The transverse-field Ising model on an elongated triangular bipyramid, at Γ = 1

With Pauli matrices on 8 sites, H = C − Γ Σ Xᵢ and C = Σ J ZᵢZⱼ over 15 bonds:
J = 1 on 1–2, 1–3, 2–3, 4–5, 4–6, 5–6
J = −1 on 1–4, 1–7, 2–5, 2–7, 3–6, 3–7, 4–8, 5–8, 6–8
Bound the lowest energy E₀.

Bounds are rounded outwards (lower ones down, upper ones up), and the values g(b) are rounded down before they are summed. Errors come from the printed bounds.

C is least, −7, in 6 configurations, such as {1,4} down, which frustrates 1–7, 2–3, 4–8, 5–6. So −7 − 8×1 = −15 ≤ E₀ ≤ −8, the energy with every X = 1. Give each site half of its bonds' energy, of size at most ½Σ|J|. Xᵢ anticommutes with that, so E₀ ≥ −2×√(1² + 1.5²) − 6×√(1² + 2²) ≥ −17.022. That ignores frustration. Sharing out only 0.3C, and bounding the rest by C's minimum, E₀ ≥ −0.7×7 − 2×√(1² + 0.45²) − 6×√(1² + 0.6²) ≥ −14.091.

No off-diagonal element is positive, so E₀ ≥ min Hψ/ψ over configurations, for any ψ > 0 (Barta). Take ψ = r^(C/2) with r = 0.73. If flipping site i raises C by 2bᵢ, then Hψ/ψ = Σ g(bᵢ) with g(b) = −b/2 − 0.73ᵇ, which is at least −2.284 at b = 4, −1.89 at 3, −1.533 at 2, −1.23 at 1, −1 at 0, −0.87 at −1, −0.877 at −2, −1.071 at −3, −1.522 at −4. The worst configuration at each value of C:
C | configurations | down spins of the worst | Hψ/ψ
−7 | 6 | {1,4} | 6g(2) + 2g(1) ≥ −11.658
−5 | 24 | {1,4,7} | g(4) + 3g(2) + g(1) + 2g(0) + g(−1) ≥ −10.983
−3 | 56 | {1,2,4} | g(4) + 2g(2) + g(1) + 2g(0) + g(−1) + g(−2) ≥ −10.327
−1 | 66 | {1,4,5,7} | 2g(4) + 2g(0) + 2g(−1) + 2g(−2) ≥ −10.062
1 | 36 | {1,2} | g(4) + g(3) + g(0) + g(−1) + 4g(−2) ≥ −9.552
3 | 24 | {4,7} | 2g(2) + g(1) + g(0) + 2g(−2) + g(−3) + g(−4) ≥ −9.643
5 | 24 | {1,2,3,4} | g(2) + g(1) + 2g(0) + g(−2) + g(−3) + 2g(−4) ≥ −9.755
7 | 12 | {4,5,7} | g(4) + g(−1) + 3g(−2) + g(−3) + 2g(−4) ≥ −9.9
9 | 6 | {1,2,3} | g(3) + 3g(−2) + g(−3) + 3g(−4) ≥ −10.158
15 | 2 | {4,5,6,7} | 2g(−3) + 6g(−4) ≥ −11.274
So Barta's bound is E₀ ≥ −11.658.

The eigenvector certifies −10.39795 ≤ E₀ ≤ −10.39794. It has mean X ≈ 0.78, and weight ≈ 0.25 on the 6 minima of C. Optimized Barta and Rayleigh bounds, with sizes counted after symmetry, and errors from that upper end relative to the 2.39794 that it gains below −8:
  log ψ ∝ C (1 parameter): −11.630 (51%) and −10.308 (3.8%)
  a weight per bond (3 parameters): −11.178 (33%) and −10.355 (1.8%)
  + ZᵢZⱼ at distance 2 (5 parameters): −10.799 (17%) and −10.387 (0.46%)
  + all ZᵢZⱼ (6 parameters): −10.714 (13%) and −10.3886 (0.39%)
  + any function of each bᵢ (9 parameters): −10.458 (2.5%) and −10.39710 (0.035%)
Minimizing ⟨H⟩ subject only to ⟨O†O⟩ ≥ 0 needs no enumeration. It gives −10.636 (9.9%; 20 moments) with O spanned by 1 and single Paulis, −10.636 (9.9%; 40 moments) with bond ZZ too and −10.4065 (0.36%; 204 moments, 0.1 s) with all bond strings.

The two simple lower bounds at other fields, each retuned, with wC shared out among the sites and the rest bounded by C's minimum:
Γ | w | anticommutation ≥ | r | Barta ≥ | E₀ ≤
0.25 | 0.05 | −8.79 | 0.53 | −7.69 | −7.16
3 | 0.85 | −28.26 | 0.8686 | −25.80 | −25.01
10 | 1 | −81.42 | 0.9536 | −80.64 | −80.34